Choosing N-representability conditions beyond P, Q and G: 12 electrons in 8 orbitals of the molecule NSC=S

The molecule CH₃NS₂ (SMILES NSC=S, with its heavy atoms numbered from the left). Bond lengths in Å: C–S4 1.63; C–H7 1.08. We keep 12 electrons in 8 localized RHF/6-31G orbitals, and freeze the other 36. Filled in the mean field: 1 = σ(C–H7), 2 = s(S4), 3 = sp(N), 4 = p(S2), 5 = π(C–S4), 6 = p(S4). Empty: 7 = π*(C–S4), 8 = σ*(C–H7).

H = Σ h_pq E_pq + ½ Σ (pq|rs)(E_pq E_rs − δ_qr E_ps), where E_pq = a_p†a_q + b_p†b_q, and a and b annihilate up and down electrons. Our bounds are for this finite model, defined by these rounded integrals, with h_pq = h_qp, (pq|rs) = (qp|rs) = (rs|pq) and all others zero. Repulsion integrals under 8 were replaced by their mean field. All energies are in millihartree.
h11 = −3842, h22 = −3913, h33 = −3036, h44 = −3052, h55 = −3641, h66 = −3587, h77 = −3432, h88 = −2889, h12 = 8, h13 = −6, h14 = −7, h16 = −65, h18 = −333, h23 = 7, h25 = 1, h26 = 42, h28 = 7, h34 = −56, h35 = 30, h36 = −7, h37 = 64, h38 = 11, h45 = −103, h46 = −1, h47 = −248, h56 = 1, h57 = −30, h68 = 10, h78 = 2
(11|11) = 702, (11|22) = 212, (11|33) = 159, (11|44) = 260, (11|55) = 312, (11|66) = 241, (11|77) = 410, (11|88) = 643, (22|22) = 553, (22|33) = 158, (22|44) = 170, (22|55) = 391, (22|66) = 455, (22|77) = 309, (22|88) = 212, (33|33) = 713, (33|44) = 252, (33|55) = 170, (33|66) = 174, (33|77) = 194, (33|88) = 158, (44|44) = 441, (44|55) = 218, (44|66) = 187, (44|77) = 286, (44|88) = 251, (55|55) = 399, (55|66) = 368, (55|77) = 368, (55|88) = 303, (66|66) = 456, (66|77) = 306, (66|88) = 240, (77|77) = 428, (77|88) = 392, (88|88) = 644
(15|15) = 13, (17|17) = 32, (18|18) = 157, (25|25) = 59, (26|26) = 89, (27|27) = 34, (37|37) = 8, (45|45) = 12, (47|47) = 49, (56|56) = 18, (57|57) = 104, (67|67) = 8, (78|78) = 20
(11|16) = −11, (11|18) = 13, (11|26) = 9, (11|28) = −8, (11|34) = −9, (11|35) = −13, (11|37) = −23, (11|45) = 44, (11|47) = 62, (11|57) = 116, (11|68) = 31, (22|18) = 27, (22|28) = 8, (22|37) = −12, (22|45) = −22, (22|47) = 47, (22|57) = −104, (22|68) = −26, (33|18) = 20, (33|26) = −21, (33|34) = 10, (33|37) = 52, (33|38) = −11, (33|47) = −27, (33|57) = 13, (44|18) = 34, (44|26) = −9, (44|47) = −61, (44|57) = 54, (55|16) = 9, (55|18) = 54, (55|37) = −17, (55|47) = 56, (55|57) = −20, (66|16) = 9, (66|18) = 29, (66|37) = −11, (66|45) = −11, (66|47) = 42, (66|57) = −66, (66|68) = −20, (77|18) = 90, (77|35) = −9, (77|37) = −21, (77|45) = 28, (77|47) = 55, (77|57) = 67, (88|16) = −11, (88|18) = −20, (88|34) = −8, (88|35) = −12, (88|37) = −22, (88|45) = 40, (88|47) = 59, (88|57) = 106, (88|68) = 33
(14|17) = 11, (15|17) = 20, (15|58) = 8, (15|78) = 14, (16|18) = 12, (17|58) = 13, (17|78) = 23, (18|45) = 13, (18|47) = 21, (18|57) = 37, (18|68) = −8, (24|25) = −12, (24|27) = 9, (25|27) = −44, (26|28) = −12, (35|57) = −9, (37|47) = −8, (45|47) = 12, (45|57) = 32, (47|57) = 10, (56|67) = −11, (57|68) = 16, (58|78) = 11

How cheaply can we bound the energy E of the lowest singlet to within 0.1? The variational 2-RDM (two-electron reduced density matrix) lower bound, or bootstrap, is a semidefinite program. Its unknowns are the one- and two-body moments (expectation values), and it minimizes ⟨H⟩ under conditions that the true state meets. The moments that it finds, the minimizer, need not be those of any state. They can be taken real, and averaged over spin rotations. We start with the sum rules ⟨N⟩ = 12, ⟨E_pq N⟩ = 12⟨E_pq⟩ and ⟨S²⟩ = 0, and with ⟨O†O⟩ ≥ 0 for every O that removes two electrons (the P condition), adds two (Q) or moves one (G). At each step we try further conditions, going on to larger ones, up to a limit, if none gains much. We shortlist them by their results, and from that list keep the cheapest that meets the target, or else the cheapest that gains at least three quarters as much as the best.

For orbital 1, say, α1 = a1†a1, β1 = b1†b1, α1′ = 1 − α1, n1 = E11, m1 = 2 − n1, S1 is its spin, and z1, s1 and d1 project on zero, single and double occupation. A configuration lists the number of electrons in each orbital. The upper bound comes from a trial state, here the lowest singlet eigenvector, at −24393.346. Its main configurations, with their weights rounded down, are 22222200 94.9%, 22220220 3.1%, 02222202 0.70%, 22221210 0.43%, 22202220 0.24%, 12221211 0.21%. Numbers are computed in floating point unless they are called proved. Proved bounds are rounded outwards. Unproved energies and gains can be off by 1 in their last digit, as we round them so that they add up. Working uses the printed numbers, an expectation value given without working uses the unrounded moments, and a 0 may be a small number rounded.

Step 1. P, Q and G give −24395.787, which leaves a gap of 2.441. We show a few of the moments, rounded, in units of 10⁻⁵. We mostly pick ones that differ a lot from the trial state's, or that a test below depends on.
moment | meaning | trial state | minimizer
z1 | σ(C–H7) empty | 778 | 943
m1m5 | holes in σ(C–H7) times holes in π(C–S4) | 356 | 1135
n7n8 | electrons in π*(C–S4) times electrons in σ*(C–H7) | 478 | 1513
S1·S7 | spin correlation of σ(C–H7) and π*(C–S4) | 39 | 94
S1·S8 | spin correlation of σ(C–H7) and σ*(C–H7) | −112 | −94
E75² | a pair from π(C–S4) to π*(C–S4) | −34928 | −35926
E81² | a pair from σ(C–H7) to σ*(C–H7) | −17078 | −18374
Against the trial state, the minimizer changes the terms of H that move no electrons by +3.11. Among the others, it saves most on moving a pair from σ(C–H7) to σ*(C–H7) (−2.03), then a pair from π(C–S4) to π*(C–S4) (−1.04), then two electrons from σ(C–H7) and π(C–S4) to π*(C–S4) and σ*(C–H7) (−0.67).
With K = n7 + n8 electrons excited, ⟨K(K − 1)⟩/⟨K⟩ would be 1 for double excitations alone. It is 0.99 in the trial state and 1.20 in the minimizer, whose excitations come in larger bunches.

Erdahl's T1 condition is ⟨O†O + OO†⟩ ≥ 0 for any sum O of products of three annihilators. The three-body terms cancel. T2 is like T1, but for products of a creator followed by two annihilators. The negative eigenvalues of the whole T1 matrix, over spin orbitals, add up to −3023 in those units, with most weight on products of the orbitals 158 (17%), 178 (17%), 578 (11%) and 188 (11%). Those of T2 add up to −24481, led by 7†18 (7%), 5†18 (7%), 1†57 (5%) and 1†18 (4%).

To find the numbered tests, we scan thousands of simple inequalities at the minimizer, and pick a few that it breaks, favouring short ones with a large estimated gain. For contrast, we sometimes add one that it meets.

(1) The spin of π*(C–S4) can couple to σ(C–H7) only while that holds one electron, and S1·S7 is −¾ in a singlet and ¼ in a triplet. So S1·S7 ≤ ¼ s1.
⟨¼ s1 − S1·S7⟩ = ¼(131) − 94 ≈ −61, which is impossible. The trial state gives 37. Mixing in 61/98 ≈ 62% of the trial state would repair it, so alone it can close at most that much of the gap.

(2) The spin of σ(C–H7) can't pair fully with π(C–S4) and σ*(C–H7) at once. They have spin j ≤ 1, and its product with a spin ½ is at least −(j + 1)/2. So S1·(S5 + S8) ≥ −s1.
⟨s1 + S1·S5 + S1·S8⟩ = 131 + (−85) + (−94) = −48, which is impossible. The trial state gives 46.

Braces limit O to some orbitals. Three sets in braces give the orbitals for each of O's three factors. Doublet or quartet limits O to that spin. We can ask that a few orbitals have a positive reduced density matrix, with only the electron numbers and spins that the other orbitals can complete. Its higher moments are new unknowns, shared with any other condition on those orbitals.
A condition's cost is its number of Lagrange multipliers: one for an equation or inequality, and r(r + 1)/2 for each spin block with r rows, which makes 6304 for P, Q and G. Its least eigenvalue is that of its matrix at the current minimizer, in the moments' units, with a row for each distinct product of operators. Its gain is the rise in the bound when we add it and solve again. A density matrix has a row for each allowed state. Higher moments are chosen to make the least eigenvalue as large as possible, even where kept conditions share them.
To search for good orbitals for a type of condition, we estimate the gains of many choices, solve with up to three of the most promising, and list the best. Other candidates may just take the orbitals of a numbered test. In all we solve with 12 conditions, and list 8.
condition | cost | least eigenvalue | gain
(1) alone | 1 | – | 0.095
density matrix of {1,7} | 15 | −31 | 0.095
quartet T2 on {1,5}†{1,7,8}{5,7,8} | 78 | −218 | 1.170
density matrix of {1,7,8} | 91 | −27 | 1.231
(2) for every choice of orbitals | 168 | – | 0.065
T1 on {1,5,7,8} | 220 | −214 | 1.235
quartet T2 on {1,5,7,8} | 300 | −256 | 1.713
quartet T1 on {1,2,3,4,5,6,7} | 630 | 69 | 0.000
We keep quartet T2 on {1,5,7,8}, and the gap falls to 0.728.

Step 2.
moment | meaning | trial state | minimizer
m6 | holes in p(S4) | 71 | 231
m1n8 | holes in σ(C–H7) times electrons in σ*(C–H7) | 3270 | 3414
m6n8 | holes in p(S4) times electrons in σ*(C–H7) | 77 | 254
n7n8 | electrons in π*(C–S4) times electrons in σ*(C–H7) | 478 | 1003
E75E86 | electrons from π(C–S4) to π*(C–S4) and from p(S4) to σ*(C–H7) | −4067 | −6174

The negative eigenvalues of T1 add up to −510, led by 178 (24%), 158 (22%), 188 (14%) and 118 (11%). Those of T2 add up to −7544, led by 7†18 (5%), 4†57 (4%), 5†57 (4%) and 8†78 (4%).

(3) This tests the amplitude for moving a pair from σ(C–H7) to σ*(C–H7) with the T1 operators u = a6a8b8, v = a1a8b8 and w = a1b1a6, writing (u,v) for ⟨u†v + vu†⟩.
(u,u) = ⟨α6α8β8 + α6′α8′β8′⟩ = ⟨½ m6 + d8 − ½ m6n8⟩ = ½(231) + 775 − ½(254) = 763.5
(v,v) = ⟨α1α8β8 + α1′α8′β8′⟩ = ⟨½ m1 + d8 − ½ m1n8⟩ = ½(1937) + 775 − ½(3414) = 36.5
(w,w) = ⟨α1β1α6 + α1′β1′α6′⟩ = ⟨1 − m1 − ½ m6 + z1 + ½ m1m6⟩ = 100000 − 1937 − ½(231) + 790 + ½(204) = 98839.5
(u,v) = ⟨−a6†a1 + a6†a1α8 + a6†a1β8⟩ = ⟨−½ E61 + ½ E61n8⟩ = −½(146) + ½(217) = 35.5
(u,w) = ⟨a8†b8†b1a1⟩ = ⟨½ E81²⟩ = ½(−17194) = −8597
(v,w) = ⟨−a8†b8†b1a6⟩ = ⟨−½ E81E86⟩ = −½(1996) = −998
For O = 11u + 10v + w, (O,O) = 121(763.5) + 100(36.5) + 98839.5 + 220(35.5) + 22(−8597) + 20(−998) = −6411, which is impossible. The trial state gives 5265.

We solve with 11 conditions, and list 6.
condition | cost | least eigenvalue | gain
T1 on {1,6,8} | 37 | −38 | 0.023
quartet T2 on {1,5,6,8} | 300 | −40 | 0.061
density matrix of {1,5,7,8} | 507 | −4.7 | 0.435
quartet T1 on {1,2,3,4,5,6,7} | 630 | 173 | 0.000
quartet T2 on {1,5,7,8}†{1,5,7,8}{5,6,7,8} | 820 | −58 | 0.285
T1 on {1,5,6,7,8} | 875 | −54 | 0.165
We keep the density matrix of {1,5,7,8}, and the gap falls to 0.293.

Step 3.
moment | meaning | trial state | minimizer
m6 | holes in p(S4) | 71 | 108
m1n7 | holes in σ(C–H7) times electrons in π*(C–S4) | 591 | 715
n7n8 | electrons in π*(C–S4) times electrons in σ*(C–H7) | 478 | 605
E75E86 | electrons from π(C–S4) to π*(C–S4) and from p(S4) to σ*(C–H7) | −4067 | −4518
E81E75 | electrons from σ(C–H7) to σ*(C–H7) and from π(C–S4) to π*(C–S4) | −6501 | −6770

The negative eigenvalues of T1 add up to −112, led by 188 (21%), 688 (20%), 178 (19%) and 577 (15%). Those of T2 add up to −2351, led by 5†57 (5%), 1†68 (5%), 7†18 (4%) and 7†78 (3%).

(4) An orbital that is empty or doubly occupied acts as a spin ½ (Anderson's pseudospin), which adding a pair flips. W = ¼[(n2 − 1)(n6 − 1) + (E26² + E62²)] is a product of the pseudospins of s(S4) and p(S4). It is ¼ or −¾ if neither is singly occupied, and otherwise 0. So W ≤ ¼(1 − s6).
⟨¼(1 − s6) − W⟩ = ⟨¼ m2 + ½ z6 − ¼ m2m6 − ½ E62²⟩ = ¼(66) + ½(10) − ¼(0) − ½(35) = 4, so it holds. The trial state gives 6.9.

We solve with 12 conditions, and list 7.
condition | cost | least eigenvalue | gain
(4) alone | 1 | – | 0.000
T1 on {1,6,7,8} | 220 | −14 | 0.017
quartet T2 on {1,5,6,8} | 300 | −12 | 0.016
density matrix of {1,5,6,8} | 507 | −1.6 | 0.083
quartet T1 on {1,2,3,4,5,6,7} | 630 | 135 | 0.000
quartet T2 on {1,5,6,8}†{1,6,7,8}{5,6,7,8} | 820 | −18 | 0.062
quartet T2 on {1,5,7,8}†{1,5,7,8}{5,6,7,8} | 820 | −19 | 0.051
We keep the density matrix of {1,5,6,8}, and the gap falls to 0.210.

Step 4.
moment | meaning | trial state | minimizer
z2 | s(S4) empty | 33 | 34
m2n8 | holes in s(S4) times electrons in σ*(C–H7) | 2 | 42
n7n8 | electrons in π*(C–S4) times electrons in σ*(C–H7) | 478 | 574
S2·S8 | spin correlation of s(S4) and σ*(C–H7) | 0 | 3
E75E86 | electrons from π(C–S4) to π*(C–S4) and from p(S4) to σ*(C–H7) | −4067 | −4579
Against the trial state, the minimizer changes the terms of H that move no electrons by +0.455. Among the others, it saves most on moving two electrons from π(C–S4) and p(S4) to π*(C–S4) and σ*(C–H7) (−0.164), then two electrons from σ(C–H7) and p(S2) to π*(C–S4) and σ*(C–H7) (−0.122), then a pair from σ(C–H7) to σ*(C–H7) (−0.106).

The negative eigenvalues of T1 add up to −49, led by 178 (24%), 577 (20%), 158 (15%) and 188 (14%). Those of T2 add up to −1818, led by 5†57 (6%), 1†28 (5%), 5†58 (4%) and 4†57 (3%).

(5) An odd number of electrons in σ*(C–H7) leaves a net spin. With Y = n8 − 1 and T = 2 S2 − S8, Y + 2Tz is odd, so its square is at least 1, and averaging over rotations gives 3Y² + 4T² ≥ 3.
⟨Y²⟩ = ⟨1 − n8 + 2 d8⟩ = 100000 − 1875 + 2(762) = 99649
⟨T²⟩ = ⟨3 s2 + ¾ s8 − 4 S2·S8⟩ = 3(0) + ¾(352) − 4(3) = 252
⟨3Y² + 4T² − 3⟩ = 3(99649) + 4(252) − 300000 = −45, which is impossible. The trial state gives 4.8.

T2′ extends T2 by letting each of its two squares add its own single annihilators, on any of the same orbitals, to O.
We solve with 24 conditions, and list 12. From a long list like this one we also drop some at random, but never the best of all.
condition | cost | least eigenvalue | gain
(5) alone | 1 | – | 0.001
density matrix of {2,8} | 15 | −2.0 | 0.002
density matrix of {1,2,8} | 91 | −1.7 | 0.011
quartet T1 on {1,2,3,4,5,6} | 210 | 95246 | 0.000
density matrix of {1,2,7,8} | 507 | −1.0 | 0.012
quartet T2 on {1,5,6,8}†{1,6,7,8}{5,6,7,8} | 820 | −8.2 | 0.013
quartet T2 on {1,2}†{1,2,4,5,7,8}{2,4,5,6,7,8} | 903 | −5.8 | 0.007
quartet T1 | 1596 | 0.32 | 0.000
T1 on {1,4,5,6,7,8} | 2695 | −6.5 | 0.005
T2′ on {1,5,6,7,8}†{5,8}{1,5,6,7} | 4285 | −52 | 0.043
T2′ on {1,2,5,6,7,8}†{1,2,5,7,8}{1,2,5,7,8} | 15033 | −37 | 0.045
quartet T2 | 25200 | −25 | 0.100
We keep quartet T2, and the gap falls to 0.110.

In one more step we solve with 2 conditions, but the one that we would keep narrows the gap by only 6%. We stop without it.

These four additions cost 26514, and fall short of the target. Leaving out each addition in turn would lose 0.000, 0.043, 0.019 and 0.100. For comparison, P, Q and G would leave 0.495 with all of T1 at a cost of 15792, or 0.016 with all of T2′ at a cost of 164856.

For the conditions that we kept, the Lagrange multipliers write H as a constant plus terms with nonnegative expectation values (a sum-of-squares certificate, too long to print). Rounding them and the trial state, checking in exact arithmetic and rounding the result outwards proves −24393.457 ≤ E ≤ −24393.346.
Evaluating the certificate in the trial state shows where the remaining gap is, rounded so as to add up: 0.015 in Q, 0.044 in G, 0.007 in the density matrix of {1,5,7,8}, 0.004 in the density matrix of {1,5,6,8} and 0.040 in quartet T2. The other conditions have under 0.001 each.